The N1–C2 spin correlation in 1,3-azaborine from energy bounds alone

1,3-Azaborine, C₄H₆BN, is the planar ring NH–CH–BH–CH–CH–CH, numbered 1 to 6 in that order. The ring atoms lie on a circle in the yz plane, with z pointing from its centre to N1 and numbers increasing from +z towards +y, and outside bonds are radial. It has N1–C2 = 1.35, C2–B3 = 1.51, B3–C4 = 1.52, C4–C5 = 1.40, C5–C6 = 1.40, C6–N1 = 1.35, N–H = 1.01, C–H = 1.09 and B–H = 1.19 Å. Ĥ is the Coulomb Hamiltonian of 6 π electrons (36 more are frozen) in 6 orbitals: π₁² π₂² π₃² of Hartree–Fock (RHF) in cc-pVDZ, and the 3 virtual π combinations closest to the STO-3G space. Its rounded integrals define a finite-basis problem, not the continuum one. Energies are in mEh, with totals counted from E(RHF) = −234.091 Eh. The Fock levels are π₁ −574 (58% on N1), π₂ −376 (45% on C5), π₃ −274 (30% on C2), π₄ 186 (28% each on C2 and C4), π₅ 270 (34% on C5) and π₆ 463 (37% on B3). Percentages are uncertified weights of orbitals on atoms and, below, of vectors in excitations i → a of the RHF determinant (only the largest are listed).

ψ is the lowest of 175 ¹A′ states (in Cs), and A is the N1–C2 spin correlation, the scalar product of the π spins on the two atoms. Operators are projected on these states. Atomic orbitals are the valence STO-3G functions, projected on the active orbitals and Löwdin-orthogonalized. Enclose ⟨A⟩ in ψ from the concavity of the lowest energy of Ĥ + λA, using a sharp floor under the second level and these trial states, found anew at each λ in fixed orbitals: configuration interaction truncated by excitation rank. Bounds are rounded outwards. Widths are taken from the printed bounds; other table entries, intermediate steps and diagnostics use unrounded values.

As exceptions, the worked example's bounds on ⟨A⟩, its δ, each λ* and ratios quoted in the text come from the printed numbers. The Ritz bound U is rounded up, and Temple's L down.

The RHF value is −0.14. A's spectrum lies between A₋ = −0.75 and A₊ = 0.25. With ψ as a trial state, the lowest ¹A′ level of Ĥ + λ(A + 0.14) obeys E₀(λ) ≤ E₀(0) + λ(⟨A⟩ + 0.14). So ⟨A⟩ is enclosed by a Ritz bound U ≥ E₀(0) and Temple's L = E − σ²/(β − E) ≤ E₀(±λ), where E and σ are a trial state's mean energy and spread. β is the second level (at λ = 0, 44% π₃ → π₄) rounded down, and is proved by an untimed Cholesky factorization after lifting the lowest state. λ is in mEh.

CISDT (120 functions) has U = −56.3. At λ = 200, L = −75.69 − 65.274²/(191 + 75.69) ≈ −91.7, so ⟨A⟩ ≥ −0.14 + (−91.7 + 56.3)/200 ≈ −0.32. At λ = −200, L = −57.48 − 48.831²/(185 + 57.48) ≈ −67.4, so ⟨A⟩ ≤ −0.14 + (−56.3 + 67.4)/200 ≈ −0.08.
λ | E | σ | β | L | ⟨A⟩
−1000 | −168.1 | 78.2 | 38 | −197.9 | ≤ 0.01
−500 | −84.3 | 54.9 | 139 | −97.9 | ≤ −0.05
−200 | −57.5 | 48.8 | 185 | −67.4 | ≤ −0.08
−100 | −54.8 | 49.4 | 195 | −64.6 | ≤ −0.05
−50 | −55.0 | 50.4 | 198 | −65.1 | ≤ 0.04
0 | −56.4 | 52.1 | 200 | −67.0 | –
50 | −59.0 | 54.4 | 200 | −70.5 | ≥ −0.43
100 | −63.1 | 57.4 | 198 | −75.8 | ≥ −0.34
200 | −75.7 | 65.3 | 191 | −91.7 | ≥ −0.32
500 | −150.5 | 96.2 | 114 | −185.5 | ≥ −0.40
1000 | −363.4 | 140 | −126 | −445.6 | ≥ −0.53

Summed over excited states, the uncertified curvature −E₀″(0) is χ = 2×0.126²/258 (44% π₃ → π₄) + 2×0.131²/281 (31% π₃ → π₄) + 2×0.0822²/345 (31% π₃ → π₅) + 2×0.125²/555 (35% π₁ → π₅) + … ≈ 0.000534. If the uncertainty δ = U − L(0) = 10.7 and χ stayed constant, ±λ would give a width of 2δ/λ + χλ, which is least, 0.21, at λ* = √(21.4/0.000534) ≈ 200. Of the actual 0.24, rounding aside, about 47% comes from the errors of L, 46% from curvature and the rest from the error of U.

For each trial space, trying round λ in a range set by λ*, the excitation gap and A's spread, and with the width in units of 0.0425, the distance from RHF's −0.1399 to the uncertified true −0.1824:
trial | dimension | ms each | δ | λ* | best λ tried | lower | upper | width
RHF | 1 | <0.1 | 230 | 930 | 200, −500 | A₋ | A₊ | 24
CISD | 55 | 0.4 | 12 | 210 | ±200 | −0.34 | −0.06 | 6.6
CISDT | 120 | 1 | 11 | 200 | ±200 | −0.32 | −0.08 | 5.6
CISDTQ | 165 | 2 | 0.087 | 18 | ±20 | −0.193 | −0.173 | 0.47
CISDTQ5 | 174 | 2 | 0.073 | 17 | ±20 | −0.192 | −0.173 | 0.45

From CISDT to CISDTQ5, δ shrinks 150-fold and the width 13-fold. The RHF value, −0.1399, is first excluded by CISDTQ, and CISDTQ5 proves that correlation in this space lowers ⟨A⟩ by 0.033 to 0.053. ⟨A⟩ is negative, as CISD is the first to prove.